Sum-rule bounds on the frontier π polarizability of the fluorenone radical anion

The fluorenone radical anion, C₁₃H₈O⁻, has the SMILES O=C1c2ccccc2-c2ccccc12 when neutral, whose order numbers its heavy atoms. It is held planar, with these (y, z) in Å and their images under y → −y: O1 (0, −3.09), C2 (0, −1.83), C3 (−1.16, −0.93), C4 (−2.53, −1.23), C5 (−3.46, −0.20), C6 (−3.04, 1.15), C7 (−1.67, 1.47), C8 (−0.73, 0.44). Hydrogens lie on the outer bisectors, with C–H = 1.09 Å. Ĥ is the Coulomb Hamiltonian of 15 π electrons (80 more are frozen) in 10 orbitals: π₁² π₂² π₃² π₄² π₅² π₆² π₇² π₈¹ of Hartree–Fock (ROHF) in 6-31G, and the lowest 2 of the 6 virtual π combinations closest to the STO-3G space. Its rounded integrals define a finite-basis problem, not the continuum one. Energies are in Eh, with totals counted from E(ROHF) = −571.604 Eh. The spin-averaged Fock levels are π₁ −0.403 (13% each on C8 and C9), π₂ −0.343, π₃ −0.315 (36% on O1), π₄ −0.241 (17% each on C12 and C5), π₅ −0.193, π₆ −0.187 (17% on O1), π₇ −0.136, π₈ 0.103 (31% on O1), π₉ 0.336 (16% each on C10 and C7) and π₁₀ 0.368. Percentages are uncertified weights of orbitals on atoms and, below, of vectors in excitations i → a of the ROHF determinant (only the largest are listed).

ψ is the lowest of 1660 ²B₁ states (in C₂v). An excited state n, at ω above it, has strength s = |⟨n|Y|ψ⟩|², where Y sums the electrons' coordinates. Bound α_yy = 2Σs/ω, and likewise α_zz, in atomic units, from the sums m_k = Σsωᵏ, which are expectation values in ψ, and a sharp floor under ω. Bounds are rounded outwards. Widths are taken from the printed bounds; other table entries, intermediate steps and diagnostics use unrounded values.

Y takes ψ into 1640 excited ²A₂ states, as 43% π₇ → π₉, 20% π₈ → π₁₀ and 18% π₆ → π₁₀. The lowest (82% π₇ → π₈) has ω ≥ Δ = 0.167. Both ψ and Δ come from an untimed diagonalization, and are then verified. The sums are m₀ = 15.7942, m₁ = 5.45420, m₂ = 2.18577 and m₃ = 1.11511. Putting every ω at Δ gives Unsöld's α_yy ≤ 2m₀/Δ = 31.588/0.167 ≈ 190. The mean is a₁ = m₁/m₀ = 0.34533, so by convexity α_yy ≥ 31.588/0.34533 ≈ 91.4. With the variance b₁² = m₂/m₀ − a₁² ≈ 0.01914, the worst case is a 2×2 matrix with elements a₁, b₁ and a* that has one level at Δ. That needs a* = 0.167 + 0.01914/(0.34533 − 0.167) ≈ 0.2743, so α_yy ≤ 31.588/(0.34533 − 0.01914/0.2743) ≈ 114.7. From m₃ the true element is a₂ ≈ 0.8466, and 31.588/(0.34533 − 0.01914/0.8466) ≈ 97.8 is a lower bound again. In general the sums through m_2k fix k Lanczos steps, and α_yy = 2m₀/(a₁ − b₁²/(a₂ − b₂²/…)). As the derivatives of 1/ω alternate in sign, this is too low when cut off after a_k (Gauss), and too high when closed by the a* that puts a pole at Δ (Radau):
k | a_k | b_k | a* | α_yy ≥ | ≤ | width/middle
1 | 0.3453 | 0.1383 | 0.2743 | 91.4 | 114.7 | 23%
2 | 0.8466 | 0.3671 | 0.4025 | 97.8 | 102.6 | 4.8%
3 | 0.8322 | 0.4676 | 0.6757 | 99.5 | 101.2 | 1.7%
4 | 1.089 | 0.4872 | 0.7415 | 100.24 | 100.78 | 0.54%
5 | 1.308 | 0.5663 | 0.7328 | 100.47 | 100.66 | 0.19%
6 | 1.446 | 0.6595 | 0.7771 | 100.537 | 100.602 | 0.065%
7 | 1.500 | 0.7195 | 0.8831 | 100.560 | 100.586 | 0.026%

The 7 steps take 18 ms. At k = 2, Gauss puts the rounded strengths 14.81 at 0.310 and 0.98 at 0.882, and Radau 2.36 at 0.167, 13.01 at 0.354 and 0.43 at 1.074. The uncertified spectrum's main lines are 1.49 at 0.186 (77% π₈ → π₁₀), 8.54 at 0.312 (72% π₇ → π₉) and 3.07 at 0.380 (65% π₆ → π₁₀). Radau's pole at Δ gives 28% of its bound, but the real level only 0.37% of α_yy. The upper side has 43% of the unrounded slack. The oscillator strengths sum to 2m₁ = 10.9, against 15 active electrons.

Z takes ψ into 1659 excited ²B₁ states, as 28% π₇ → π₁₀, 22% π₆ → π₈ and 15% π₆ → π₉. The lowest (81% π₈ → π₉) has ω ≥ Δ = 0.156. Here m₀ = 9.894, so α_zz ≤ 19.79/0.156 ≈ 127, and then:
k | a_k | b_k | a* | α_zz ≥ | ≤ | width/middle
1 | 0.3388 | 0.1162 | 0.2298 | 58.4 | 70.7 | 19%
2 | 0.4860 | 0.2996 | 0.5065 | 63.6 | 67.1 | 5.4%
3 | 0.8565 | 0.3354 | 0.4773 | 65.22 | 66.13 | 1.4%
4 | 1.175 | 0.5008 | 0.5153 | 65.50 | 65.77 | 0.41%
5 | 1.271 | 0.6147 | 0.6559 | 65.569 | 65.657 | 0.13%

By each table's last row, the difference α_yy − α_zz lies in [34.903, 35.017], and its sign is settled at k = 1. At a frequency ν < 0.167, 2/ω becomes 1/(ω − ν) + 1/(ω + ν). At k = 7, the ν² coefficient of α_yy lies in [1277, 1291], and α_yy(ν) in:
ν | k = 1 | k = 2 | k = 7
0.05 | [93.4, 122.2] | [100.4, 106.9] | [103.897, 103.966]
0.1 | [99.8, 156.6] | [109, 125] | [116.10, 116.64]
0.15 | [112, 417] | [127, 237] | [151, 169]